Bazley's bounds for two anyons with statistics parameter 1/2 in a trap, with inverse-quartic repulsion

Two anyons in a plane gain the phase exp(iπα), α = 1/2, on exchange, and their wavefunction vanishes at contact. They have H = ½(p₁² + p₂² + r₁² + r₂²) + V in oscillator units, with V = 50/r⁴ at distance r. E is the second level with relative angular momentum −2 + α and an unexcited centre of mass.

Bounds are rounded outwards (lower ones down, upper ones up). Gaps and other percentages come from the printed numbers.

Write the state as f(r) times the free r^(3/2) exp(−r²/4). On f, H = 7/2 + K + V, and means ⟨…⟩ have the weight r⁴ exp(−r²/2). Here Krᵏ = k rᵏ − k(k + 3) rᵏ⁻², so Kr² = −10 + 2r². ⟨Krᵏ⟩ = 0 gives ⟨r⁻⁴⟩ = 1/3, ⟨r⁻²⟩ = 1/3, ⟨r²⟩ = 5, ⟨r⁴⟩ = 35, ⟨r⁶⟩ = 315 and ⟨r⁸⟩ = 3465.

K has eigenfunctions f₀ = 1 and f₁ = 1 − (1/5)r², at 0 and 2, and ⟨f₁²⟩ = ⟨1 − (2/5)r² + (1/25)r⁴⟩ = 1 − 2 + 7/5 = 2/5. If P projects on the first n, Schwarz's inequality gives Bazley's V ≥ P(PV⁻¹P)⁻¹P. K plus this smaller operator is an n × n matrix with all other levels untouched, so its levels are lower bounds. V⁻¹ = r⁴/50 needs
⟨f₀|r⁴|f₀⟩ = ⟨r⁴⟩ = 35
⟨f₀|r⁴|f₁⟩ = ⟨r⁴ − (1/5)r⁶⟩ = 35 − 63 = −28
⟨f₁|r⁴|f₁⟩ = ⟨r⁴ − (2/5)r⁶ + (1/25)r⁸⟩ = 35 − 126 + 693/5 = 238/5.
Normalized, V⁻¹ ≈ [[0.7000, −0.8854], [−0.8854, 2.380]], which is inverted before rounding.
For n = 2, inverting and adding K gives [[2.698, 1.004], [1.004, 2.794]], with second eigenvalue 2.746 + √(0.048² + 1.004²) ≈ 3.751 < 4, so E − 7/2 ≥ 3.751.

From above, ⟨1/r⁴ − (1/5)/r²⟩ = 1/3 − 1/15 = 4/15 and ⟨1/r⁴ − (2/5)/r² + 1/25⟩ = 1/3 − 2/15 + 1/25 = 6/25 give the Ritz matrix [[16.667, 21.082], [21.082, 32.000]], with second eigenvalue 24.3335 + √(7.6665² + 21.082²) ≈ 46.766. Here are the bounds on E − 7/2, with gaps relative to V's shift of this level, about 2.03.
n | lower | upper | gap
2 | 3.751 | 46.766 | 2119%
3 | 3.949 | 4.523 | 28%
4 | 3.964 | 4.155 | 9.4%
8 | 4.021 | 4.033 | 0.59%
16 | 4.03094 | 4.03138 | 0.022%
32 | 4.031006 | 4.031026 | 0.00099%
The last step divides the gap by 0.022/0.00099 ≈ 22, and 84% of the rest is the lower bound's, measured from the middle of the final enclosure. Inner projections and Rayleigh–Ritz on 24 powers of r, odd ones included (0.25 s), give 4.031022743 ≤ E − 7/2 ≤ 4.031022787. Altogether 7.531022743 ≤ E ≤ 7.531022787.